A ring of 25 squares around 1/10 of a flux quantum

· · · · · A ·
· B C D E F ·
G H I J ○ K ·
L M ○ ○ ○ N ·
O P ○ Q R S T
U V W X · · ·
· · · Y · · ·

A flux f = 1/10 threads the hole ○, and the lettered unit squares are field-free, with Neumann walls. Bound the lowest eigenvalue λ₁ of the continuum magnetic Laplacian.

Bounds, including those on the difference between two levels, are rounded outwards (lower ones down, upper ones up). Gaps and that difference come from the printed bounds.

For an upper bound, let ψ have constant modulus, and let its phase change only across the strips from the hole to the outside: E, K, N, R and W of length 1; CI, DJ, LM and OP of length 2; QXY of length 3; GHIJ and QRST of length 4. They cross at right angles in I, J, Q and R, and add like resistors, to Σ1/length = 47/6, so λ₁ ≤ (π/5)²/(25×47/6) ≤ 0.00202.

From below, split ψ into its means on the squares and a remainder, which costs at least π². That gives 1/λ₁ ≤ 1/a + 1/π², where a is the lowest level of the squares' graph Laplacian, with the phase π/5 on VW. Less 0.00118, that matrix has these Gaussian pivots:

square | neighbours | diagonal | pivot
A | F | 0.99882 | 0.999
B | C H | 1.99882 | 1.999
C | B D I | 2.99882 | 2.499
D | C E J | 2.99882 | 2.599
E | D F | 1.99882 | 1.614
F | A E K | 2.99882 | 1.378
G | H L | 1.99882 | 1.999
H | B G I M | 3.99882 | 2.877
I | C H J | 2.99882 | 1.980
J | D I | 1.99882 | 0.685
K | F N | 1.99882 | 1.194
L | G M O | 2.99882 | 2.349
M | H L P | 2.99882 | 1.686
N | K S | 1.99882 | 1.148
O | L P U | 2.99882 | 2.388
P | M O V | 2.99882 | 1.656
Q | R X | 1.99882 | 1.999
R | Q S | 1.99882 | 1.499
S | N R T | 2.99882 | 1.452
T | S | 0.99882 | 0.310
U | O V | 1.99882 | 1.383
V | P U W | 2.99882 | 1.075
W | V X | 1.99882 | 1.069
X | Q W Y | 2.99882 | 1.001
Y | X | 0.99882 | 0.00022

All 25 are positive, so a > 0.00118 and λ₁ ≥ 0.00117. On Crouzeix–Raviart triangles of diameter h:

h | edges | Liu's bound | linear Ritz | gap/Ritz | time
1 | 170 | 0.00132 | 0.00165 | 20% | 20 ms
1/2 | 640 | 0.00140 | 0.00154 | 9.1% | 60 ms
1/4 | 2480 | 0.001436 | 0.001489 | 3.6% | 90 ms
1/8 | 9760 | 0.001451 | 0.001473 | 1.5% | 0.4 s

Given Liu's bound on a higher level, Lehmann–Goerisch with quartic elements encloses two.

f | graph bound | given | λ₁ | λ₂ | strips' bound
1/16 | 0.000463 | λ₃ ≥ 0.168 | 0.0005715 to 0.0005716 | 0.1249 to 0.1250 | 3π²/37600 ≤ 0.000788
1/10 | 0.00117 | λ₃ ≥ 0.177 | 0.001461 to 0.001462 | 0.1172 to 0.1173 | 6π²/29375 ≤ 0.00202
1/8 | 0.00184 | λ₃ ≥ 0.184 | 0.002280 to 0.002281 | 0.1117 to 0.1119 | 3π²/9400 ≤ 0.00315
1/4 | 0.00731 | λ₃ ≥ 0.22 | 0.009022 to 0.009023 | 0.08475 to 0.08477 | 3π²/2350 ≤ 0.0126
3/8 | 0.0157 | λ₃ ≥ 0.259 | 0.01963 to 0.01964 | 0.06138 to 0.06139 | 27π²/9400 ≤ 0.0284
7/16 | 0.0203 | λ₃ ≥ 0.279 | 0.02542 to 0.02543 | 0.05236 to 0.05237 | 147π²/37600 ≤ 0.0386
1/2 | 0.0227 | λ₃ ≥ 0.292 | 0.02854 to 0.02855 | 0.04816 to 0.04817 | 6π²/1175 ≤ 0.0504

At f = 1/2 they avoid crossing by 0.0196 to 0.0197, and the lower quartic state has these probabilities, in percent and uncertified:

   ·    ·    ·    ·    ·  2.4    ·
   ·  6.5  6.0  5.0  3.3  2.0    ·
 6.9  6.6  6.2  5.5    ○  0.9    ·
 6.8  6.6    ○    ○    ○  0.1    ·
 6.4  6.1    ○  1.5  0.5  0.1 <0.1
 6.1  5.4  3.8  2.5    ·    ·    ·
   ·    ·    ·  2.8    ·    ·    ·